The Neumann gap of a polyomino of 18 squares

· · A B · ·
· C D E · ·
· · F G · ·
H I J K L M
N O P Q R ·

With ∂ψ/∂n = 0 on the boundary of these 18 unit squares, the continuum −∇² has λ₁ = 0. Bound λ₂. Where is its eigenfunction steepest?

Bounds are rounded outwards (lower ones down, upper ones up). Widths come from the printed bounds.

Let m be the mean of ψ on a square. Over adjacent pairs, Σ(m − m′)² ≤ ∫|∇ψ|², and the variance within the squares is at most ∫|∇ψ|²/π². Adding the variances between and within them gives 1/λ₂ ≤ 1/a + 1/π², where a is the gap of the squares' graph Laplacian.

Dropping BE, EG, GK, NO, OP, PQ and QR leaves a tree. Join every pair of squares by its path. By Cauchy–Schwarz, 18/a is at most the largest total length of the paths through one link.

link | smaller side | sizes | each side's summed distances to it | total length
FJ | ABCDEFG | 7, 11 | 11, 20 | 7×11 + 11×11 + 7×20 = 338
DF | ABCDE | 5, 13 | 5, 32 | 5×13 + 13×5 + 5×32 = 290
JK | KLMQR | 5, 13 | 6, 27 | 5×13 + 13×6 + 5×27 = 278
IJ | HINO | 4, 14 | 4, 30 | 4×14 + 14×4 + 4×30 = 232
KL | LMR | 3, 15 | 2, 41 | 3×15 + 15×2 + 3×41 = 198
AD | AB | 2, 16 | 1, 47 | 2×16 + 16×1 + 2×47 = 142
HI | HN | 2, 16 | 1, 45 | 2×16 + 16×1 + 2×45 = 138
AB | B | 1, 17 | 0, 63 | 17 + 63 = 80
HN | N | 1, 17 | 0, 61 | 17 + 61 = 78
LM | M | 1, 17 | 0, 57 | 17 + 57 = 74
LR | R | 1, 17 | 0, 57 | 17 + 57 = 74
CD | C | 1, 17 | 0, 49 | 17 + 49 = 66
DE | E | 1, 17 | 0, 49 | 17 + 49 = 66
IO | O | 1, 17 | 0, 47 | 17 + 47 = 64
KQ | Q | 1, 17 | 0, 45 | 17 + 45 = 62
FG | G | 1, 17 | 0, 41 | 17 + 41 = 58
JP | P | 1, 17 | 0, 37 | 17 + 37 = 54

So a ≥ 9/169 and λ₂ ≥ 0.0529. The full Laplacian has the diagonal (2, 2, 1, 4, 3, 3, 3, 2, 3, 4, 4, 3, 1, 2, 3, 3, 3, 2). With 0.201 taken off it, the pivots are 1.80, 1.24, 0.799, 1.74, 0.793, 1.36, −1.55, 1.80, 2.24, 4.08, 4.44, 2.57, 0.410, 1.09, 0.814, 0.840, 1.34, 0.013. Only G's is negative, so a > 0.201 and λ₂ ≥ 0.196. From above, try a bilinear ψ with these corner values:

  ·   ·  20  20  20   ·   ·
  ·  17  18  18  17   ·   ·
  ·  18  13  10  10   ·   ·
−15 −13  −3   1  −1  −6  −7
−15 −13  −9  −6  −6  −6  −7
−15 −14 −11  −8  −7  −7   ·

Summed from A to R, ∫|∇ψ|² = (24 + 40 + 84 + 276 + 340 + 988 + 610 + 24 + 384 + 328 + 226 + 100 + 6 + 16 + 88 + 78 + 16 + 6)/6 = 1817/3, ∫ψ² = (13008 + 12676 + 9834 + 7968 + 6976 + 1474 + 1204 + 7068 + 3432 + 814 + 436 + 856 + 1524 + 7318 + 5014 + 2640 + 1648 + 1524)/36 = 42707/18 and ∫ψ = 13/4. Without its mean, ψ gives λ₂ ≤ 0.256. On triangles of diameter h, Crouzeix–Raviart elements with Liu's correction, and conforming linear ones, give these lower and upper bounds:

h | edges | lower | upper | width/upper | time
1 | 120 | 0.214 | 0.258 | 17% | 30 ms
1/2 | 456 | 0.226 | 0.243 | 7.0% | 20 ms
1/4 | 1776 | 0.2308 | 0.2374 | 2.8% | 60 ms
1/8 | 7008 | 0.2327 | 0.2353 | 1.1% | 0.4 s (also bounding λ₃ to λ₆)

As the last mesh also gives λ₃ ≥ 0.352, the level is simple. An accurate trial state spends these percentages of its kinetic energy in each square, uncertified:

 ·  ·  1  1  ·  ·
 ·  2  9  8  ·  ·
 ·  · 24 17  ·  ·
 1  8 12  8  3 <1
 1  2  2  1 <1  ·

F, G and J take 53% of it, on 17% of the area.